A one-dimensional cluster ABCD with contact forces

The real line holds one particle A of mass 2, one particle B of mass 4, one particle C of mass 1 and one particle D of mass 1. H = Σpᵢ²/2mᵢ + Σgᵢⱼδ(xᵢ − xⱼ) over six pairs (ħ = 1), where g(AB) = −4, g(AC) = −1, g(AD) = −2, g(BC) = −2, g(BD) = −4 and g(CD) = 0. Is ABCD stable, and where is the bottom E of its spectrum?

Decimal bounds, including those on the margin of stability, are rounded outwards (lower ones down, upper ones up). Percentages come from the printed bounds.

A pair of reduced mass μ has the cusp exp(−κ|x|), with κ = −μg: κ(AB) = 4 × 4/3 = 16/3, κ(AC) = 1 × 2/3 = 2/3, κ(AD) = 2 × 2/3 = 4/3, κ(BC) = 2 × 4/5 = 8/5, κ(BD) = 4 × 4/5 = 16/5 and κ(CD) = 0 × 1/2 = 0. So AB is bound at −½ × 16/3 × 4 = −32/3, AC is bound at −½ × 2/3 × 1 = −1/3, AD is bound at −½ × 4/3 × 2 = −4/3, BC is bound at −½ × 8/5 × 2 = −8/5 and BD is bound at −½ × 16/5 × 4 = −32/5.

Hall–Post: the internal kinetic energy is the sum of the pairs' relative ones with weights (mᵢ + mⱼ)/8, and each weight divides that pair's energy. That gives E ≥ −(32/3)/(3/4) − (1/3)/(3/8) − (4/3)/(3/8) − (8/5)/(5/8) − (32/5)/(5/8) = −472/15 ≥ −31.4667.

Barta: E is at least the least Hψ/ψ of any positive ψ. The product ψ of the six cusps cancels every δ, and decays in each gap at the rate a = Σκ of the pairs spanning it. With vᵢ = −∂ᵢ ln ψ/mᵢ, the twelve orderings up to reflection have
ordering | a | v | Hψ/ψ = −Σ½mv² | probability, rounded to sum to 1
ABCD | 22/3, 34/5, 68/15 | −11/3, 2/15, 34/15, 68/15 | −5923/225 | 0.0669
ABDC | 22/3, 34/5, 34/15 | −11/3, 2/15, 68/15, 34/15 | −5923/225 | 0.1338
ACBD | 22/3, 124/15, 68/15 | −11/3, −14/15, 14/15, 68/15 | −5827/225 | 0.0550
ACDB | 22/3, 124/15, 152/15 | −11/3, −14/15, −28/15, 38/15 | −6403/225 | 0.0246
ADBC | 22/3, 46/5, 34/15 | −11/3, −28/15, 26/15, 34/15 | −5347/225 | 0.0989
ADCB | 22/3, 46/5, 152/15 | −11/3, −28/15, −14/15, 38/15 | −6403/225 | 0.0221
BACD | 152/15, 34/5, 68/15 | −38/15, 5/3, 34/15, 68/15 | −6403/225 | 0.0484
BADC | 152/15, 34/5, 34/15 | −38/15, 5/3, 68/15, 34/15 | −6403/225 | 0.0968
BCAD | 152/15, 46/5, 68/15 | −38/15, 14/15, 7/3, 68/15 | −6523/225 | 0.0358
BDAC | 152/15, 124/15, 34/15 | −38/15, 28/15, 3, 34/15 | −1961/75 | 0.0797
CABD | 34/15, 124/15, 68/15 | −34/15, −3, 14/15, 68/15 | −1769/75 | 0.1780
CBAD | 34/15, 46/5, 68/15 | −34/15, −26/15, 7/3, 68/15 | −5467/225 | 0.1600
The least value, in BCAD, proves E ≥ −6523/225 ≥ −28.9912. The probabilities go as 1/Πa, and averaging with their unrounded values gives E ≤ −25.7270.

The v need not be a gradient. Squaring ∂ᵢ + mᵢvᵢ proves E ≥ −max Σ½mv² whenever the separation speeds of two neighbours, before and after their exchange, add up to at least −2g: 8 for AB, 2 for AC, 4 for AD, 4 for BC, 8 for BD and 0 for CD. The optimum rounds to this, with v reversed and negated in mirror images.
ordering | v | Σ½mv²
ABCD | −3.72, 0.21, 2.26, 4.31 | 25.76845
ABDC | −3.71, 0.21, 4.32, 2.27 | 25.75995
ACBD | −3.57, −1.06, 0.89, 4.67 | 25.79535
ACDB | −3.48, −0.91, −1.8, 2.42 | 25.85725
ADBC | −3.75, −2.12, 1.77, 2.56 | 25.8523
ADCB | −3.53, −1.7, −0.81, 2.4 | 25.75395
BACD | −2.43, 1.64, 2.21, 4.2 | 25.76145
BADC | −2.43, 1.65, 4.21, 2.22 | 25.85855
BCAD | −2.37, 0.76, 2.19, 4.36 | 25.8235
BDAC | −2.5, 1.57, 3.01, 2.44 | 25.76935
CABD | −2.51, −3.02, 0.93, 4.86 | 25.81005
CBAD | −2.58, −1.71, 2.34, 4.71 | 25.74405
In CABD, for instance, CA has −0.51 + 2.51 = 2 with ACBD, AB has 3.95 + 4.05 = 8 with CBAD and BD has 3.93 + 4.07 = 8 with CADB. Hence E ≥ −25.85855.

For an upper bound, let the rate in a gap depend freely on the two groups that it separates: a = 7.4 for A–BCD, 10 for B–ACD, 2.4 for C–ABD, 4.6 for D–ABC, 6.7 for AB–CD, 8.4 for AC–BD and 9.3 for AD–BC.
ordering | probability, rounded to sum to 1 | v | Σ½mv² | contacts Σga
ABCD | 0.0699 | −3.7, 0.175, 2.1, 4.6 | 26.54 | −29.6 − 13.4 = −43
ABDC | 0.1341 | −3.7, 0.175, 4.3, 2.4 | 25.88 | −29.6 − 26.8 = −56.4
ACBD | 0.0558 | −3.7, −1, 0.95, 4.6 | 26.58 | −7.4 − 16.8 − 18.4 = −42.6
ACDB | 0.0257 | −3.7, −1, −1.6, 2.5 | 27.97 | −7.4 − 40 = −47.4
ADBC | 0.0966 | −3.7, −1.9, 1.725, 2.4 | 24.33 | −14.8 − 37.2 − 4.8 = −56.8
ADCB | 0.0232 | −3.7, −1.9, −0.7, 2.5 | 28.24 | −14.8 − 20 = −34.8
BACD | 0.0517 | −2.5, 1.65, 2.1, 4.6 | 28.01 | −40 − 6.7 = −46.7
BADC | 0.0992 | −2.5, 1.65, 4.3, 2.4 | 27.35 | −40 − 13.4 = −53.4
BCAD | 0.0373 | −2.5, 0.7, 2.35, 4.6 | 28.85 | −20 − 9.3 − 9.2 = −38.5
BDAC | 0.0791 | −2.5, 1.6, 3, 2.4 | 25.66 | −40 − 16.8 − 2.4 = −59.2
CABD | 0.1720 | −2.4, −3, 0.95, 4.6 | 24.27 | −2.4 − 33.6 − 18.4 = −54.4
CBAD | 0.1554 | −2.4, −1.725, 2.35, 4.6 | 24.93 | −4.8 − 37.2 − 9.2 = −51.2
The unrounded entries give E ≤ −25.7556, and sums of 3, 8 and 24 such functions give −25.7621, −25.7686 and −25.7710 (0.86 s).

Against E ≤ −25.7710, relative gaps are 22% for Hall–Post, 12% for Barta and 0.086% for the unrounded v, whose bound is −25.7932 (20 ms). Uncertified, the optimum's multipliers (and the trial state) give probability 0.163 (0.168) to CABD, 0.148 (0.152) to CBAD and 0.136 (0.135) to ABDC, the trial state's three likeliest orderings, while ⟨δ⟩ is 5.87 (5.87) for AB, 1.91 (1.91) for AC, 3.09 (3.09) for AD, 2.18 (2.17) for BC, 3.91 (3.90) for BD and 1.51 (1.55) for CD.

The same bound on the fragments gives thresholds of at least −22.4418 for C + ABD, at least −13.9225 for D + ABC, −32/3 for AB + CD, at least −8.0527 for A + BCD, −101/15 for AC + BD, −44/15 for AD + BC and at least −1.6988 for B + ACD. So ABCD is stable, by at least 3.3292, or about 13% of |E|.